Quantum Max Cut on a polyhedron of 9 quadrilaterals

On 11 qubits, hᵢⱼ = (1 − SWAPᵢⱼ)/2 projects on a singlet. Bound the top eigenvalue λ of Σ hᵢⱼ over the 18 edges 1–2, 1–4, 1–8, 2–3, 2–9, 3–4, 3–10, 4–5, 4–7, 5–6, 5–10, 6–7, 6–11, 7–8, 8–9, 8–11, 9–10, 10–11.

Bounds are rounded outwards (lower ones down, upper ones up). Percentages come from the printed bounds, and the share of λ that the cut achieves is rounded down.

Any state's score bounds λ from below. A maximum cut, {1,3,5,7,9,11} | {2,4,6,8,10}, takes every edge, and scores 18/2 as a product state. Singlets on the matching 2–9, 3–10, 4–7, 5–6, 8–11 leave 1/4 on the other edges, and score 5 + 13/4 = 8.25.

From above, a star of d edges has Σh ≤ (d+1)/2, so the positive parts of 2⟨h⟩ − 1 form a fractional matching. Its dual, yᵢ + yⱼ ≥ 1 with y = 1 on {2,4,6,8,10} (0 elsewhere), gives λ ≤ (18 + 5)/2 = 11.5.

Squares of Hermitian operators are nonnegative, and expand by h² = h and {hᵢⱼ, hᵢₖ} = (hᵢⱼ + hᵢₖ − hⱼₖ)/2. Images are under the 12 symmetries generated by (3 9)(4 8)(5 11), (1 3)(5 7)(8 10) and (1 5)(2 6)(3 7)(8 10)(9 11).
  (2 − (h₁,₂ + h₂,₃ + h₂,₉))² = 4 − 2(h₁,₂ + h₂,₃ + h₂,₉) − 0.5(h₁,₃ + h₁,₉ + h₃,₉), weight 5, 2 images
  (5 − 2(h₁,₄ + h₃,₄ + h₄,₅ + h₄,₇))² = 25 − 10(h₁,₄ + h₃,₄ + h₄,₅ + h₄,₇) − 2(h₁,₃ + h₁,₅ + h₁,₇ + h₃,₅ + h₃,₇ + h₅,₇), weight 1, 3 images
The weighted sum is ≥ 0, with constant 2×5×4 + 3×25 = 115. Dropping non-edges, each coefficient of −h should reach 10:
  1–2, 2–3, 2–9, 5–6, 6–7, 6–11: 5×2 = 10
  12 edges like 1–4: 10
So λ ≤ 115/10 = 11.5.

Diagonalization certifies 11.16949 ≤ λ ≤ 11.16950. Measured from the lower end, the stars are 3.0% off and these squares 3.0%. At level k of a hierarchy, a semidefinite program finds the best sum of squares of degree-k polynomials in Paulis or swaps:
  Pauli level 1 (10 moments): λ ≤ 18.0001, 61% off
  swap level 1 (116 moments): λ ≤ 11.2550, 0.77% off
  Pauli level 2 (116 moments, 0.1 s): λ ≤ 11.2305, 0.55% off
  swap level 1 plus products of two edges (496 moments, 1 s): λ ≤ 11.16964, 0.0013% off

Uncertified ⟨h⟩ at swap level 1 (in brackets, the top eigenstate), for one edge of each symmetry class: 0.66 (0.65) on 1–2, 0.61 (0.61) on 1–4.

Total spin 11/2 scores 0. For each lower total spin S, the top eigenvalue, and its bound from swap level 1 with ⟨hS²⟩ = S(S+1)⟨h⟩ imposed:
  S = 9/2, irrep [10,1], dimension 11 − 1 = 10: x/2 ≈ 3.366, where x² − 10x + 22 = 0; bound 3.367
  S = 7/2, irrep [9,2], dimension 55 − 11 = 44: 6.264; bound 6.419
  S = 5/2, irrep [8,3], dimension 165 − 55 = 110: 8.536; bound 8.749
  S = 3/2, irrep [7,4], dimension 330 − 165 = 165: 10.158; bound 10.337
  S = 1/2, irrep [6,5], dimension 462 − 330 = 132: 11.169; bound 11.244
Only S = 1/2 has a bound reaching λ.

By the printed squares alone, the cut achieves 9/11.5 ≥ 78.2% of λ.